A particle in a decomino with two partitions

A B · · ·
C D E F G
H I J · ·

A to J are unit squares. Walls of zero thickness stand between B and D and between E and J. Bound the lowest eigenvalue λ of the continuum −∇² in the lettered region, with ψ = 0 on its walls. Where is the coarse lower bound's slack?

Bounds are rounded outwards (lower ones down, upper ones up). Gaps come from the printed bounds.

Enlarging the region lowers λ, so the enclosing 5×3 box gives λ ≥ π²(1/25 + 1/9) ≥ 1.491. Rounding it into a disc of the same area 10 also lowers it (Faber–Krahn), so λ ≥ 2.4048²π/10 ≥ 1.816. Along a wall-to-wall chord of length ℓ, the kinetic energy is at least π²/ℓ² per unit probability. Summed over the axis-parallel chords through a point, 1/ℓ² is 1/25 + 1/9 = 34/225 in C; 1/9 + 1/9 = 2/9 in H; 1/25 + 1/4 = 29/100 in D; 1/9 + 1/4 = 13/36 in A and I; 1/25 + 1 = 26/25 in E, F and G; 1/9 + 1 = 10/9 in J; and no less in B. So λ ≥ 34π²/225 ≥ 1.491.

The inscribed 2×2 rectangle CDHI gives λ ≤ π²/2 ≤ 4.935. A better trial state mixes the normalized ground states of four rectangles, each extended by zero: u₁ on CDHI (2×2, level 4.935), u₂ on CDEFG (5×1, level 10.27), u₃ on ACH (1×3, level 10.97) and u₄ on HIJ (3×1, level 10.97). Where they overlap, (∫uᵢuⱼ, ∫∇uᵢ·∇uⱼ) is (0.273, 0.784) for u₁u₂; (0.486, 1.74) for u₁u₃ and u₁u₄; (0.124, 0.187) for u₂u₃; (0.128, 0.282) for u₃u₄. These are rounded to the safe side, and ψ = 10u₁ + u₂ + u₃ + u₄ has ∫ψ² ≥ 128.404 and ∫|∇ψ|² ≤ 611.928, so λ ≤ 4.766.

Hersch's method gives each shared edge its own number p, and adds p∫ψ² over that edge to the energy on one side and −p∫ψ² on the other, which changes nothing in total. Each square then separates into intervals with these Robin coefficients at their ends (∞ at walls), and λ is at least the lowest square's level. The table gives each interval's two coefficients and its ground state, with rounded constants and coordinates measured within the square, and adds up the exact levels, each rounded down.

square | x ends: ground state | y ends: ground state | level ≥
A | (∞, 2.4): sin(2.36x) | (−1.5, ∞): sinh(1.29(1−y)) | 5.58 − 1.66 = 3.92
B | (−2.4, ∞): sinh(2.36(1−x)) | (∞, ∞): sin(πy) | −5.56 + 9.86 = 4.30
C | (∞, 0.2): sin(1.69x) | (0.1, 1.5): cos(1.05y − 0.095) | 2.85 + 1.10 = 3.95
D | (−0.2, 2.4): sin(0.982(1−x) + 0.39) | (0.2, ∞): sin(1.69(1−y)) | 0.96 + 2.85 = 3.81
E | (−2.4, 2.4): exp(−2.4x) | (∞, ∞): sin(πy) | −5.76 + 9.86 = 4.10
F | (−2.4, 2.4): exp(−2.4x) | (∞, ∞): sin(πy) | −5.76 + 9.86 = 4.10
G | (−2.4, ∞): sinh(2.36(1−x)) | (∞, ∞): sin(πy) | −5.56 + 9.86 = 4.30
H | (∞, −0.4): sin(1.26x) | (∞, −0.1): sin(1.50y) | 1.59 + 2.26 = 3.85
I | (0.4, 2.4): sin(1.35(1−x) + 0.51) | (∞, −0.2): sin(1.43y) | 1.81 + 2.05 = 3.86
J | (−2.4, ∞): sinh(2.36(1−x)) | (∞, ∞): sin(πy) | −5.56 + 9.86 = 4.30

Hence λ ≥ 3.81, set by D. Subdividing tightens this. Each row below uses the optimal p on its grid for the lower bound, and Rayleigh–Ritz with piecewise biquadratic functions for the upper one. Graded parts grow as 1:3:5:… from both ends.

parts per side | numbers p | functions | lower | upper | gap/upper | time
1 | 10 | 21 | 3.89 | 4.39 | 11% | 7 ms
2 equal | 60 | 121 | 3.98 | 4.29 | 7.2% | 20 ms
4 equal | 280 | 561 | 4.07 | 4.25 | 4.2% | 30 ms
8 equal | 1200 | 2401 | 4.138 | 4.228 | 2.1% | 0.2 s
8 graded | 1200 | 2401 | 4.176 | 4.215 | 0.93% | 0.1 s
16 graded | 4960 | 9921 | 4.198 | 4.211 | 0.31% | 0.5 s

The certificate's 3.81 closes 83% of the gap between Faber–Krahn's 1.816 and the upper bound 4.211.

With undivided squares, the best p makes all 10 levels equal, and their Lagrange multipliers act as probabilities. On the best trial state the 10 inequalities have a total slack of 4.211 − 3.89 ≈ 0.32. The shares, uncertified, are:

square | multiplier | trial probability | slack
D | 29.3% | 28.6% | 23.2%
I | 25.8% | 25.9% | 23.1%
C | 24.4% | 24.3% | 32.4%
H | 14.2% | 17.8% | 0.6%
A | 2.9% | 1.4% | 5.2%
E | 1.5% | 1.0% | 6.5%
J | 1.5% | 0.9% | 6.5%
B | 0.4% | 0.1% | 2.5%
the other two together | <0.1% | <0.1% | <0.1%